Casimir bounds for Ni₈ as an 8-site fragment of the face-centred cubic lattice

All 8 sites are Ni²⁺ (s = 1). H = Σ J Sᵢ·Sⱼ over 12 bonds (model values, cm⁻¹):
J = 8 on 1–3, 2–3, 2–6, 3–4, 3–7, 5–6, 6–7, 6–8
J = −4 on 1–4, 2–7, 3–6, 5–8
Bound E₀, the lowest of its 6561 energies, by splitting H into solvable pieces.

Bounds are rounded outwards (lower ones down, upper ones up). Gaps, the slack and its shares come from the printed numbers.

If H is a sum of pieces, E₀ is at least the sum of their lowest eigenvalues. S(A) sums the spins on the sites A, so S(A)² = Σ s(s+1) + 2Σ Sᵢ·Sⱼ. Two such spins of sizes a and b, coupled to c (written a ⊗ b → c), have S(A)·S(B) = [c(c+1) − a(a+1) − b(b+1)]/2. Images are under the 16 symmetries generated by (2 7), (5 8), (1 4) and (1 5)(3 6)(4 8).

Minimizing each bond, E₀ ≥ −8×8×1×(1 + 1) − 4×4×1×1 = −144. That would need S₃·S(1,2,4,7) = −4×2 = −8, below its minimum −5.

A star is a site with some of its neighbours. A linear program shares the couplings among stars:
  8 S₃·S(1,2,4,7) ≥ −8×1×(4 + 1) = −40; likewise S₆·S(2,5,7,8)
  −4 S₁·S₄ ≥ −4×1×1 = −4; likewise S₅·S₈
  −4 S₂·S₇ ≥ −4×1×1 = −4
  −4 S₃·S₆ ≥ −4×1×1 = −4
So E₀ ≥ −2×40 − 2×4 − 4 − 4 = −96. Triangles and tetrahedra such as S(2,3,6,7)² gain nothing. Bicliques such as S(2,3)·S(6,7) gain nothing.

Any state's mean energy bounds E₀ from above. A collinear state with 3, 6 down satisfies every bond and gives −8×8 − 4×4 = −80. In a coupled state Sᵢ acts as gᵢS(A) (projection theorem), with g = 1 at first. Joining A to B adds the energy K times the product S(A)·S(B), where K = Σ J gᵢgⱼ over the bonds between them:
  Align S(1,4) to 2: g = 1/2, inner bonds −4×1 = −4.
  Align S(2,5,7,8) to 4: g = 1/4, inner bonds −2×4×1 = −8.
  S(2,5,7,8) with S₆, 4 ⊗ 1 → 3: product (12 − 20 − 2)/2 = −5, K = 4×8×(1/4) = 8, energy −40; g scales by (20 − 5)/12 = 5/4 and −1/4.
  S(1,4) with S(2,5,6,7,8), 2 ⊗ 3 → 5: product (30 − 6 − 12)/2 = 6, K = 0, energy 0; g scales by (6 + 6)/30 = 2/5 and 3/5.
  S(1,2,4…8) with S₃, 5 ⊗ 1 → 4: product (20 − 30 − 2)/2 = −6, K = 2×8×(1/5) + 2×8×(3/16) − 4×(−3/20) = 6.8, energy −40.8.
So E₀ ≤ −4 − 8 − 40 − 40.8 = −92.8, with S = 4.

method | certified E₀ | relative gap to −94.600
12 bonds | ≥ −144.000 | 52%
+ 64 stars | ≥ −96.000 | 1.5%
+ 7 triangles and tetrahedra | ≥ −96.000 | 1.5%
+ 3 bicliques | ≥ −96.000 | 1.5%
+ mixtures of S(A)², S(B)², S(A)·S(B) (<0.1 s) | ≥ −96.000 | 1.5%
SDP, ⟨O†O⟩ ≥ 0 for O linear in the spins (8 moments, <0.1 s) | ≥ −160.001 | 69%
SDP, O quadratic (77 moments, 0.1 s) | ≥ −94.725 | 0.13%
collinear | ≤ −80.000 | 15%
coupled | ≤ −92.800 | 1.9%
diagonalization (blocks ≤ 280, <0.1 s) | −94.601 to −94.600 | 0

Uncertified ⟨Sᵢ·Sⱼ⟩, averaged over images, in the ground state (coupled state in brackets): −1.247 (−1.225) on 1–3, 1.000 (1.000) on 1–4, −1.224 (−1.188) on 2–3, 1.000 (1.000) on 2–7, 0.877 (0.900) on 3–6. The last split's slack, −94.6 + 96 = 1.4, divides among its pieces by how far their means in that state (from unrounded correlations) exceed their minima:
piece | mean | minimum | share with images
8 S₃·S(1,2,4,7) | −39.546 | −40 | 65%
−4 S₃·S₆ | −3.51 | −4 | 35%
−4 S₁·S₄ | −4 | −4 | 0%
−4 S₂·S₇ | −4 | −4 | 0%

Diagonalization finds S = 4 for the ground state. It puts other total spins, led by 3, above −89.679, so at least 4.921 cm⁻¹ higher.